The scattering length of the finite-range potential (1 − r)(1 + 4r) in the s wave, bounded by its Born series

In the continuum in three dimensions, H = −∇² + g v(r) (ħ = 1, mass ½), with v(r) = (1 − r)(1 + 4r) for r < 1 and v = 0 beyond. At zero energy and ℓ = 0 the radial function R approaches 1 − a/r. How tightly do N Born terms confine a at g = −1.4 and g = 15, and what changes with ℓ = 1?

Bounds are rounded outwards (lower ones down, upper ones up), as is the limit on the eigenvalues x, but coefficients in formulas go to the nearest. Percentages, except shares of μ, come from the printed numbers.

Expand R = Σ(−g)ⁿfₙ from the free solution f₀ = 1. Later orders are bounded and solve −fₙ₊₁″ − 2fₙ₊₁′/r = v fₙ with fₙ₊₁′(1) = −fₙ₊₁(1). Then a = m₀g − m₁g² + m₂g³ − …, with mₙ = fₙ₊₁(1).

v f₀ = 1 + 3r − 4r²
f₁ = 1/2 − r²/6 − r³/4 + r⁴/5
m₀ = 17/60 ≈ 0.2833333
v f₁ = 1/2 + 3r/2 − 13r²/6 − 3r³/4 + 7r⁴/60 + 8r⁵/5 − 4r⁶/5
f₂ = 13/63 − r²/12 − r³/8 + 13r⁴/120 + r⁵/40 − r⁶/360 − r⁷/35 + r⁸/90
m₁ = 1/9 ≈ 0.1111111
v f₂ = 13/63 + 13r/21 − 229r²/252 − 3r³/8 + r⁴/15 + 17r⁵/20 − 13r⁶/36 − 23r⁷/168 − 4r⁸/63 + 31r⁹/210 − 2r¹⁰/45
f₃ = 5515/66528 − 13r²/378 − 13r³/252 + 229r⁴/5040 + r⁵/80 − r⁶/630 − 17r⁷/1120 + 13r⁸/2592 + 23r⁹/15120 + 2r¹⁰/3465 − 31r¹¹/27720 + r¹²/3510
m₂ = 115121/2594592 ≈ 0.04436960
m₃ = 1565801/88216128, m₄ ≈ 0.007101945, m₅ ≈ 0.002841684, m₆ ≈ 0.001137039

These are moments of a positive measure μ on the eigenvalues x of the Birman–Schwinger kernel K = √v (−∇²)⁻¹ √v, and a = ∫ g dμ/(1 + gx). Here Tr K = 1/2 = 0.5, which exceeds each x, so 0 < x < 1/2. For g > −2, Jensen's inequality for dμ shows that (17g/60)/(1 + 20g/51) is below a for repulsion and above it for attraction. For x dμ it gives a ≤ 17g/60 − (g²/9)/(1 + 115121g/288288). For (1 − 2x)dμ, whose mean is (m₁ − 2m₂)/(m₀ − 2m₁) = 145115/396396, it gives a ≥ (121121g/530830)/(1 + 145115g/396396) + (35137g/636996)/(1 + g/2). With m₀m₂ − m₁² = 35137/155675520, m₀m₃ − m₁m₂ = 92563/934053120 and m₁m₃ − m₂² ≈ 3.5167×10⁻⁶, the two-point Gauss rule sharpens the first formula to (17g/60 + 0.0132885g²)/(1 + 92563g/210822 + 0.0155809g²). Decimals are shown rounded, while these formulas, the Born sums and the bounds use unrounded ones. The tables use such rules for N moments, fixing nodes at the ends of the range as needed (Radau, Lobatto), and gaps are relative to a as found by direct integration.

At g = −1.4 the sector has no bound state, since 1.4 < 2:
N | Born sum | lower | upper | gap
1 | −0.3967 | −1.323 | −0.396 | 104%
2 | −0.6144 | −1.123 | −0.879 | 27%
3 | −0.7362 | −0.913 | −0.89055 | 2.5%
4 | −0.8044 | −0.8927 | −0.8912206 | 0.17%
5 | −0.8426 | −0.891238 | −0.891225823 | 0.0014%
Direct integration (uncertified) gives −0.891225923, so the four-term sum misses by 9.7% and the Gauss rule by 0.00060%.

At g = 15 the series diverges, its radius being below m₀/m₁ ≈ 2.550:
N | Born sum | lower | upper | gap
1 | 4.250 | 0.500 | 4.25 | 574%
2 | −20.75 | 0.617 | 1.309 | 106%
3 | 129.0 | 0.624 | 0.674 | 7.7%
4 | −769.6 | 0.65274 | 0.670 | 2.6%
5 | 4623 | 0.65286 | 0.65372 | 0.13%
6 | −27750 | 0.6535578 | 0.65370 | 0.022%
7 | 166500 | 0.6535586 | 0.65356423 | 0.00086%
Direct integration (uncertified) gives 0.65356370, so the upper bound has 95% of the slack at N = 4. The hard sphere's a ≤ 1 beats the upper bound up to N = 2.

With ℓ = 1, R approaches r − a/r², R/r = Σ(−g)ⁿfₙ, f₀ = 1 and −fₙ₊₁″ − 4fₙ₊₁′/r = v fₙ with fₙ₊₁′(1) = −3fₙ₊₁(1):
v f₀ = 1 + 3r − 4r²
f₁ = 1/6 − r²/10 − r³/6 + r⁴/7
m₀ = 3/70 ≈ 0.04285714
v f₁ = 1/6 + r/2 − 23r²/30 − 7r³/15 + 3r⁴/70 + 23r⁵/21 − 4r⁶/7
f₂ = 1681/88200 − r²/60 − r³/36 + 23r⁴/840 + 7r⁵/600 − r⁶/1260 − 23r⁷/1470 + r⁸/154
m₁ = 103/27720 ≈ 0.003715729
v f₂ = 1681/88200 + 1681r/29400 − 4097r²/44100 − 7r³/90 + 3r⁴/280 + 1291r⁵/6300 − 949r⁶/12600 − 317r⁷/4900 − 904r⁸/24255 + 1327r⁹/16170 − 2r¹⁰/77
f₃ = 498041/256132800 − 1681r²/882000 − 1681r³/529200 + 4097r⁴/1234800 + 7r⁵/3600 − r⁶/5040 − 1291r⁷/441000 + 949r⁸/1108800 + 317r⁹/529200 + 452r¹⁰/1576575 − 1327r¹¹/2490180 + r¹²/6930
m₂ = 34493/98098000 ≈ 0.0003516178
m₃ ≈ 0.00003389957
Now Tr K = 1/6 ≈ 0.16667 and Tr K² = 38/3675 ≈ 0.010340, so 0 < x < 1/9.8. For g > −9.8, 0.0109294g/(1 + 24313g/580450) + 0.0319278g/(1 + 5g/49) ≤ a ≤ 3g/70 − (103g²/27720)/(1 + 0.0946296g). At g = −1.4 that is −0.0684030 ≤ a ≤ −0.0683950, around the integrated −0.068398328, a gap of 0.012% instead of 2.5%. The Gauss rule (3g/70 + 0.00125061g²)/(1 + 0.115881g + 0.00184253g²) gives a ≤ −0.068398306. Numerically, the largest x is 1/10.31 instead of 1/2.499, and its share of μ 86% instead of 98%.